LiH³⁺ at a bond length of 15, lowest δ state: a moment bootstrap for the energy, and which identities to add

An electron moves around two fixed nuclei on the z axis: A, of charge 3, at z = −7.5, and B, of charge 1, at z = 7.5. Its distances are a from A and b from B. E is the lowest level with angular momentum 2 about the z axis. In atomic units, without the constant Coulomb energy between A and B,
  H = −∇²/2 + V, with V = −3/a − 1/b.
A large variational calculation gives E ≈ −0.565654 (computed), and the continuum for this symmetry starts at 0. The task is to prove a lower bound without a basis set.

Use the prolate spheroidal coordinates λ = (a + b)/15 and μ = (a − b)/15, and let p = λ² − μ², so that λ ≥ 1, −1 ≤ μ ≤ 1 and V = 4μ/(15p) − 8λ/(15p). The lowest state is unique and has no nodes beyond those that its symmetry forces, so it is χ times a function of λ and μ, where χ = (x + iy)². As ∇²χ = 0, ∇²(χf) = χΔf, where Δf = ∇²f + 2∇χ·∇f/χ. Then
  |∇λ|² = 4(λ² − 1)/(225p), |∇μ|² = 4(1 − μ²)/(225p), ∇λ·∇μ = 0, Δλ = 8λ/(75p), Δμ = −8μ/(75p).

Let ψ be the lowest state, ⟨X⟩ the mean of X with weight |ψ|², and g = ∇ ln(ψ/χ). For any function f, ⟨f(H − E)⟩ = 0, which after integrating by parts reads
  ⟨f|g|²/2 + f(V − E) − Δf/4⟩ = 0.
For any vector field Y, integrating by parts gives
  ⟨Y·g + div Y/2⟩ = 0,
where div includes the weight |χ|², so that div(h∇v) = ∇h·∇v + hΔv. Here Y and ∇f must stay bounded near the charges, have no jumps, and grow at most like a power, so that no boundary term is left. The bootstrap keeps a few of these identities, forgets that they come from a wave function, and allows any probability distribution of the configuration and of g that satisfies them. The bound is the lowest energy of any allowed distribution. An identity that this distribution already satisfies can't improve it alone. One that it violates may not either, if other distributions tie with it. To prove a bound, add the identities with multipliers, so that f and Y become sums. Completing the square in g gives
  ⟨f(V − E) − Δf/4 + div Y/2 − |Y|²/(2f)⟩ ≤ 0, provided that f ≥ 0.
So if the function in these brackets is nowhere negative with E₀ in place of E, then (E − E₀)⟨f⟩ ≥ 0, and E ≥ E₀. “Proved” means that this was verified rigorously for all configurations by Bernstein subdivision. Proved bounds are rounded down, and the gaps and their percentages come from the bounds and E as printed. Limits are for ε → 0⁺, and a vanishing probability can still add to a mean that is large there. The distributions are rounded, so they meet even the kept identities only to within about 3% of their terms.

Each round scans a list of 16 simple identities for single additions, taking each f with its matching Y. It also looks for groups, by adding all the identities up to some degree and, if they gain, dropping the least useful in turn. It sets aside additions that gain too little, are numerically doubtful, or would bring more than 6 new identities or 17 in all. Of the rest it keeps the one with the largest estimate of ln(old gap/new gap)/(n + 1), even if another has a better bound. Here n is the number of identities added, and the gap is to the computed E. Any other additions shown are picked afterwards, and only if their bounds are worse and don't nearly tie. The tests on the distributions also come afterwards, and play no part in the choice.

Start with (1) and (2):
  (1) f = 1: ⟨|g|²⟩/2 + 4⟨μ/p⟩/15 − 8⟨λ/p⟩/15 − E = 0.
  (2) Y = ∇λ: ⟨∇λ·g⟩ + 4⟨λ/p⟩/75 = 0.
With f = 1 and Y = 15∇λ, E ≥ −2 is proved, which leaves a gap of 1.4 to the computed E.
The allowed distribution with the lowest energy is about this one (computed), which no wave function has:
  probability 1 at λ = 1/ε + 1, μ = 0 (far away, in the midplane), with g = −15∇λ
  probability 10ε at λ = 1, μ = ε − 1 (at A), with g = −15∇λ

Round 1. Some of the candidate identities, tested on this distribution with E = −2:
  (3) Y = ∇μ: ⟨∇μ·g⟩ − 4⟨μ/p⟩/75 = 0.
    Here the left side is 0 + 0.267 ≈ 0.267.
  (4) Y = μ∇λ: ⟨μ∇λ·g⟩ + 4⟨λμ/p⟩/75 = 0.
    Here the left side is 0 − 0.267 ≈ −0.267.
  (5) Y = μ∇μ: ⟨μ∇μ·g⟩ + 2⟨1/p⟩/225 − 14⟨μ²/p⟩/225 = 0.
    Here the left side is 0 + 0.044 − 0.311 ≈ −0.267.
  (6) Y = λ∇μ: ⟨λ∇μ·g⟩ − 4⟨λμ/p⟩/75 = 0.
    Here the left side is 0 + 0.267 ≈ 0.267.
  (7) f = λ: ⟨λ|g|²⟩/2 − 2⟨λ/p⟩/75 − 8⟨λ²/p⟩/15 + 4⟨λμ/p⟩/15 − E⟨λ⟩ = 0.
    Here the left side tends to +∞.
  (8) Y = λ∇λ: ⟨λ∇λ·g⟩ + 14⟨λ²/p⟩/225 − 2⟨1/p⟩/225 = 0.
    Here the left side tends to −∞.
Adding identities to those kept so far would give (computed):
  (3): E ≥ −0.89
  (4): no gain (meaning under about 1% of what is left to gain)
  (5): E ≥ −0.60
  (6): E ≥ −1.11
  (7) and (8): E ≥ −1.88
Keep (5). With f = 1 and Y = 7.9∇λ − 8.5μ∇μ, E ≥ −0.598 is proved, which leaves a gap of 0.032.
The allowed distribution with the lowest energy is about this one (computed), which no wave function has:
  probability 1 at λ = 1.209, μ = −0.82 (2.9 from A), with g = −7.9∇λ − 6.97∇μ

Round 2. Some of the candidate identities, tested on this distribution with E = −0.598:
  (3) as above.
    Here the left side is −0.0514 + 0.0554 ≈ 0.0040.
  (9) f = μ: ⟨μ|g|²⟩/2 + 2⟨μ/p⟩/75 − 8⟨λμ/p⟩/15 + 4⟨μ²/p⟩/15 − E⟨μ⟩ = 0.
    Here the left side is −0.413 − 0.028 + 0.670 + 0.227 − 0.490 ≈ −0.034.
  (4) as above.
    Here the left side is 0.0674 − 0.0670 ≈ 0.0004.
  (10) f = μ²: ⟨μ²|g|²⟩/2 − 2⟨1/p⟩/225 + 14⟨μ²/p⟩/225 − 8⟨λμ²/p⟩/15 + 4⟨μ³/p⟩/15 − E⟨μ²⟩ = 0.
    Here the left side is 0.339 − 0.011 + 0.053 − 0.549 − 0.186 + 0.402 ≈ 0.048.
  (11) Y = μ²∇λ: ⟨μ²∇λ·g⟩ + 4⟨λμ²/p⟩/75 = 0.
    Here the left side is −0.0552 + 0.0549 ≈ −0.0003.
Adding identities to those kept so far would give (computed):
  (3): E ≥ −0.575
  (3), (4) and (9): E ≥ −0.567
  (10) and (11): E ≥ −0.573
Keep (3), (4) and (9). Leaving one of them out would give, for example (computed):
  (3) and (9) alone: E ≥ −0.575
  (4) and (9) alone: E ≥ −0.588
  (3) and (4) alone: E ≥ −0.575
With f = 1 − 0.92μ and Y = (7.6 − 7μ)∇λ + (6.46 − 7.364μ)∇μ, E ≥ −0.5669 is proved, which leaves a gap of 0.0012.
The allowed distribution with the lowest energy is about this one (computed), which no wave function has:
  probability 0.939 at λ = 1.216, μ = −0.83 (2.9 from A), with g = −7.6∇λ − 7.13∇μ
  probability 0.061 at λ = 1.217, μ = −0.04 (8.8 from A), with g = −7.6∇λ − 6.51∇μ

Round 3. Some of the candidate identities, tested on this distribution with E = −0.5669:
  (12) f = λμ: ⟨λμ|g|²⟩/2 + 4⟨λμ²/p⟩/15 − 8⟨λ²μ/p⟩/15 − E⟨λμ⟩ = 0.
    Here the left side is −0.465 + 0.266 + 0.780 − 0.539 ≈ 0.042.
  (13) Y = λμ∇λ: ⟨λμ∇λ·g⟩ + 14⟨λ²μ/p⟩/225 − 2⟨μ/p⟩/225 = 0.
    Here the left side is 0.0777 − 0.0909 + 0.0088 ≈ −0.0044.
  (7) as above.
    Here the left side is 0.590 − 0.040 − 0.970 − 0.321 + 0.689 ≈ −0.052.
  (8) as above.
    Here the left side is −0.097 + 0.113 − 0.011 ≈ 0.005.
  (14) f = λ²: ⟨λ²|g|²⟩/2 + 2⟨1/p⟩/225 − 14⟨λ²/p⟩/225 − 8⟨λ³/p⟩/15 + 4⟨λ²μ/p⟩/15 − E⟨λ²⟩ = 0.
    Here the left side is 0.72 + 0.01 − 0.11 − 1.18 − 0.39 + 0.84 ≈ −0.11.
  (6) as above.
    Here the left side is −0.0628 + 0.0641 ≈ 0.0013.
  (10) as above.
    Here the left side is 0.316 − 0.011 + 0.051 − 0.531 − 0.181 + 0.367 ≈ 0.011.
  (11) as above.
    Here the left side is −0.0530 + 0.0531 ≈ 0.0001.
Adding identities to those kept so far would give (computed):
  (12) and (13): no gain
  (7) and (8): no gain
  (8), (12) and (14): E ≥ −0.56603
  (6): no gain
  (10) and (11): E ≥ −0.56686
Keep (8), (12) and (14). Leaving one of them out would give, for example (computed):
  (8) and (14) alone: E ≥ −0.56644
  (12) and (14) alone: E ≥ −0.56643
With f = 1 − 0.997μ + 0.016λ² + 0.03λμ and Y = (7.362 + 0.43λ − 7.2μ)∇λ + (6.585 − 7.686μ)∇μ, E ≥ −0.56604 is proved, which leaves a gap of 0.00039.
The allowed distribution with the lowest energy is about this one (computed), which no wave function has:
  probability 0.883 at λ = 1.211, μ = −0.8 (3.1 from A), with g = −7.61∇λ − 7.11∇μ
  probability 0.064 at λ = 1.86, μ = −1 (on the axis, 6.5 from A), with g = −7.69∇λ − 7.15∇μ
  probability 0.026 at λ = 1, μ = −0.2 (between A and B, 6.0 from A), with g = −7.63∇λ − 6.72∇μ
  probability 0.015 at λ = 1.07, μ = −1 (on the axis, 0.53 from A), with g = −7.57∇λ − 7.2∇μ
  probability 0.012 at λ = 1.6, μ = 0.8 (6.0 from B), with g = −8.13∇λ − 1.5∇μ

Round 4. Some of the candidate identities, tested on this distribution with E = −0.56604:
  (10) as above.
    Here the left side is 0.320 − 0.011 + 0.051 − 0.530 − 0.180 + 0.370 ≈ 0.020.
  (15) Y = λ²∇λ: ⟨λ²∇λ·g⟩ + 16⟨λ³/p⟩/225 − 4⟨λ/p⟩/225 = 0.
    Here the left side is −0.135 + 0.160 − 0.026 ≈ −0.001.
  (7) as above.
    Here the left side is 0.610 − 0.040 − 0.970 − 0.318 + 0.707 ≈ −0.011.
  (6) as above.
    Here the left side is −0.0621 + 0.0636 ≈ 0.0015.
Adding identities to those kept so far would give (computed):
  (10): E ≥ −0.56594
  (15): E ≥ −0.56598
  (7): E ≥ −0.56598
  (6): E ≥ −0.56597
Keep (10). With f = 1 − 0.843μ + 0.016λ² + 0.018λμ + 0.01μ² and Y = (7.284 + 0.5λ − 6.2μ)∇λ + (6.64 − 6.7273μ)∇μ, E ≥ −0.56596 is proved, which leaves a gap of 0.00031.
One more round was tried, but did not end in a better proved bound.

With 10 identities, the gap is 0.021% of the first one, and 0.054% of the binding energy.